A strict-correlation bound on the ground state of four electrons hopping on 9 sites of a square lattice

A finite lattice model has four spin-½ electrons, at most two per site. The sites are A (0,0), B (1,0), C (2,0), D (3,0), E (0,1), F (1,1), G (2,1), H (0,2), J (2,2):

  A B C D
  E F G
  H   J

The Coulomb pair energy 120/r is rounded to w = 120, 85, 60, 54, 42, 40, 38, 33 at squared distances r² = 1, 2, 4, 5, 8, 9, 10, 13. A pair on one site has w = 180. An attraction −w to H (−180 on the site itself) gives the rounded site energies v = A −60, B −54, C −42, D −33, E −120, F −85, G −54, H −180, J −60. With n_i counting the particles on site i, the Hamiltonian is Ĥ = T + Σ v_i n_i + W, where W is the total repulsion and T hops with amplitude −t = −50 along the bonds AB, AE, BC, BF, CD, CG, EF, EH, FG, GJ. E₀ is its lowest eigenvalue.

Bounds are rounded outwards (lower ones down, upper ones up). Gaps come from the printed numbers.

The pair energies are
    A   B   C   D   E   F   G   H   J
A 180 120  60  40 120  85  54  60  42
B     180 120  60  85 120  85  54  54
C         180 120  54  85 120  42  60
D             180  38  54  85  33  54
E                 180 120  60 120  54
F                     180 120  85  85
G                         180  54 120
H                             180  60
J                                 180

Upper bounds. Without hopping, the best configuration (list of occupied sites) is ADHH, with repulsion 40 + 60 + 60 + 33 + 33 + 180 = 406 and site energy −453, so E₀ ≤ −47. A trial vector from diagonalizing 1296 states of least |S_z| gives E₀ ≤ −294.25, with ⟨n⟩ = A 0.23, B 0.29, C 0.51, D 0.32, E 0.59, F 0.23, G 0.42, H 1.17, J 0.25 (rounding makes them total 4.01). Gaps are relative to the 247.25 that hopping gains.

Lower bounds. For any potential u, Ĥ = (T + Σ (v_i + u_i) n_i) + (W − Σ u_i n_i). The first part describes free fermions, and is at least the sum of its lowest filled levels, which are rounded down here. The second is classical, and is at least its minimum over the 414 configurations.
1. Take u = 0. The filled levels sum to −2·224.51 − 2·176.60 = −802.22. The classical minimum is 289, at ADHJ. So E₀ ≥ −513.22 (gap 89%).
2. Take u = −v, which leaves bare hopping. The filled levels sum to −2·128.72 − 2·76.04 = −409.52. The classical minimum is 406 − 453 = −47, at ADHH. So E₀ ≥ −456.52 (gap 66%).
3. Take the mean field of the trial occupations, Σ_{j≠i} w_ij ⟨n_j⟩ + 90⟨n_i⟩, rounded and shifted: u = (54, 85, 60, 0, 113, 139, 80, 56, 29). The filled levels sum to −2·148.55 − 2·102.65 = −502.40. The classical minimum is 417 − 309 = 108, at ACFH (tied with ADFH). So E₀ ≥ −394.40 (gap 41%).
4. Maximize over u, which is Kohn–Sham theory with the strictly correlated functional, and round: u = (38, 68, 60, 0, 104, 109, 76, 108, 16). The filled levels sum to −2·130.74 − 2·96.83 = −455.14. The classical minimum is 417 − 315 = 102, at ACFH (tied with ACHJ, ADFH, BEGH, CEGH, CEHJ and DEGH). So E₀ ≥ −353.14 (gap 24%).

Before u is rounded, mixtures of the free ground states and of the classical minima share one density, A 0.31, B 0.34, C 0.44, D 0.23, E 0.69, F 0.29, G 0.41, H 1.00, J 0.30 (uncertified; rounding makes them total 4.01). The determinant of the filled levels is itself a trial state, with energy at most −272.1. The gap of 58.89 has two sources: the trial vector lies 13.85 above step 4's sum of levels and 45.04 above its classical minimum. Eight of the vector's likeliest configurations are
configuration | repulsion W | Σu | W − Σu above its minimum | probability
CEGH | 54 + 120 + 42 + 60 + 120 + 54 = 450 | 348 | 0 | 0.057
CEHJ | 54 + 42 + 60 + 120 + 54 + 60 = 390 | 288 | 0 | 0.040
DEGH | 38 + 85 + 33 + 60 + 120 + 54 = 390 | 288 | 0 | 0.037
BEGH | 85 + 85 + 54 + 60 + 120 + 54 = 458 | 356 | 0 | 0.033
CGHH | 120 + 42 + 42 + 54 + 54 + 180 = 492 | 352 | 38 | 0.030
BCEH | 120 + 85 + 54 + 54 + 42 + 120 = 475 | 340 | 33 | 0.028
CEFH | 54 + 85 + 42 + 120 + 120 + 85 = 506 | 381 | 23 | 0.024
BGHH | 85 + 54 + 54 + 54 + 54 + 180 = 481 | 360 | 19 | 0.024

Changing the hopping, with u optimized anew and each gap relative to that hopping's gain:
t | E₀ ≥, with u = 0 | E₀ ≥, best u | E₀ ≤ | gap
2 | −311.4 | −48.48 | −47.61 | 143%
8 | −316.9 | −68.25 | −57.06 | 111%
20 | −348.0 | −139.51 | −106.22 | 56%
50 | −513.3 | −353.14 | −294.25 | 24%
80 | −727.4 | −579.52 | −512.31 | 14%
200 | −1676.7 | −1522.51 | −1453.99 | 4.9%